Magnetization steps of spins 1/2 on a triangulated polyhedron with 10 vertices

All 10 sites have spin s = 1/2. H = Σ J Sᵢ·Sⱼ over 24 bonds:
J = 1 on the path 1–2–…–10, 1–5, 1–7, 1–8, 2–4, 2–5, 2–8, 3–8, 3–9, 4–6, 4–9, 5–7, 6–9, 6–10, 7–10, 8–10
Bound the lowest energy E(S) of each total spin. With M the total Sᶻ, which M are provably the ground state's in H − hM?

Bounds on E(S) are rounded outwards (lower ones down, upper ones up), and the largest ε is rounded up. Gaps, steps and percentages come from the printed numbers.

The polarized state has E(5) = 24×0.25 = 6. A magnon Σ uᵢS⁻ᵢ lowers this by ε if εuᵢ = Σⱼ J sⱼ(uᵢ − uⱼ). Here Σⱼ J sⱼ is 2 on {1,3,10}, 2.5 on {2,4,5,6,7,9} and 3 on {8}, which leads to ε(ε³ − (15/2)ε² + (71/4)ε − 103/8)²(ε³ − 9ε² + 26ε − 95/4) = 0. The largest ε is the top root of ε³ − 9ε² + 26ε − 95/4, just under 3.8376. Magnons are bosons whose hard cores and SᶻSᶻ repulsion (J > 0) only raise the energy, so E(5 − k) ≥ 6 − 3.8376k, and ε is the saturation field.

For S = 2, split H − 2.25M into solvable pieces, whose minima add up to a lower bound. S(A) sums the spins on the sites A. M′ is a piece's own M:
  0.25 S(1,2,5)² − 0.75M′ is least at spin 1/2: 0.25×0.75 − 0.75×(1/2) = −0.1875; likewise S(1,5,7)², S(2,3,4)², S(3,4,9)², S(6,7,10)² and S(6,9,10)²
  0.25 S(1,2,8)² − 0.375M′ is least at spin 1/2: 0.25×0.75 − 0.375×(1/2) = 0; likewise S(1,7,8)², S(2,3,8)², S(3,8,9)², S(7,8,10)² and S(8,9,10)²
  0.25 S(2,4,5)² is least at spin 1/2: 0.25×0.75 = 0.1875; likewise S(4,6,9)² and S(5,6,7)²
  0.25 S(4,5,6)² − 0.75M′ is least at spin 1/2: 0.25×0.75 − 0.75×(1/2) = −0.1875
Bonds in several pieces get their full J: 2×0.5 = 1 on 1–2, 1–5, 1–8, 2–4, 2–8, 4–5 (and bonds equivalent by symmetry). The pieces' fields total 2×0.75 + 2×0.375 = 2.25 on 1, 2, 3, 7, 9, 10; 3×0.75 = 2.25 on 4, 5, 6; 6×0.375 = 2.25 on 8. Subtract the squares' s(s+1) terms, 9. The sum is −6×0.1875 + 3×0.1875 − 0.1875 − 9 = −9.75, so at M = S, E(S) ≥ −9.75 + 2.25S.

A moment bound minimizes ⟨H⟩ requiring only ⟨O†O⟩ ≥ 0 for spin polynomials O of a given degree (at degree 3, scalars and vectors on connected sites), and that S² acts as S(S+1) in the moments used. From degree 2 it also uses two facts about a sector's lowest state: ⟨[H, Sᵢ·Sⱼ×Sₖ]⟩ = 0, and ⟨[O, [H, O]]⟩ ≥ 0 for O = Σ c Sᵢ·Sⱼ. At S = 2 the sizes are 12 (<0.1 s), 132 (0.1 s) and 677 (0.8 s) moments. Certified bounds on E(S), with the pieces retuned for each S:
S | multiplets | magnons ≥ | pieces ≥ | degree 1 ≥ | degree 2 ≥ | degree 3 ≥ | trial ≤
4 | 9 | 2.162 | 1.762 | −1.759 | 2.161 | 2.162 | 2.163
3 | 35 | −1.676 | −2.017 | −4.501 | −0.939 | −0.818 | −0.797
2 | 75 | −5.513 | −5.250 | −6.244 | −3.157 | −3.082 | −3.068
1 | 90 | −9.351 | −6.000 | −7.230 | −4.526 | −4.358 | −4.268
0 | 42 | −13.188 | −6.000 | −7.310 | −5.052 | −4.849 | −4.841

Relative to the spectrum's width, about 6 + 4.841 = 10.841, the worst gaps to the trial energies are 77% for magnons (at S = 0), 20% for pieces (at S = 2), 36% for degree 1 (at S = 4), 2.4% for degree 2 (at S = 1) and 0.83% for degree 3 (at S = 1).

M = S is lowest wherever its trial energy − hS is below the lower bound − hS′ of every other spin S′. That proves these steps below saturation:
  M = 0 between h = 0 and −4.358 + 4.841 = 0.483
  M = 1 between h = −4.268 + 4.849 = 0.581 and −3.082 + 4.268 = 1.186
  M = 2 between h = −3.068 + 4.358 = 1.29 and −0.818 + 3.068 = 2.25
  M = 3 between h = −0.797 + 3.082 = 2.285 and 2.162 + 0.797 = 2.959
  M = 4 between h = 2.163 + 0.818 = 2.981 and 6 − 2.163 = 3.837
The widest of these, at 2/5 of the full M, spans 25% of the saturation field.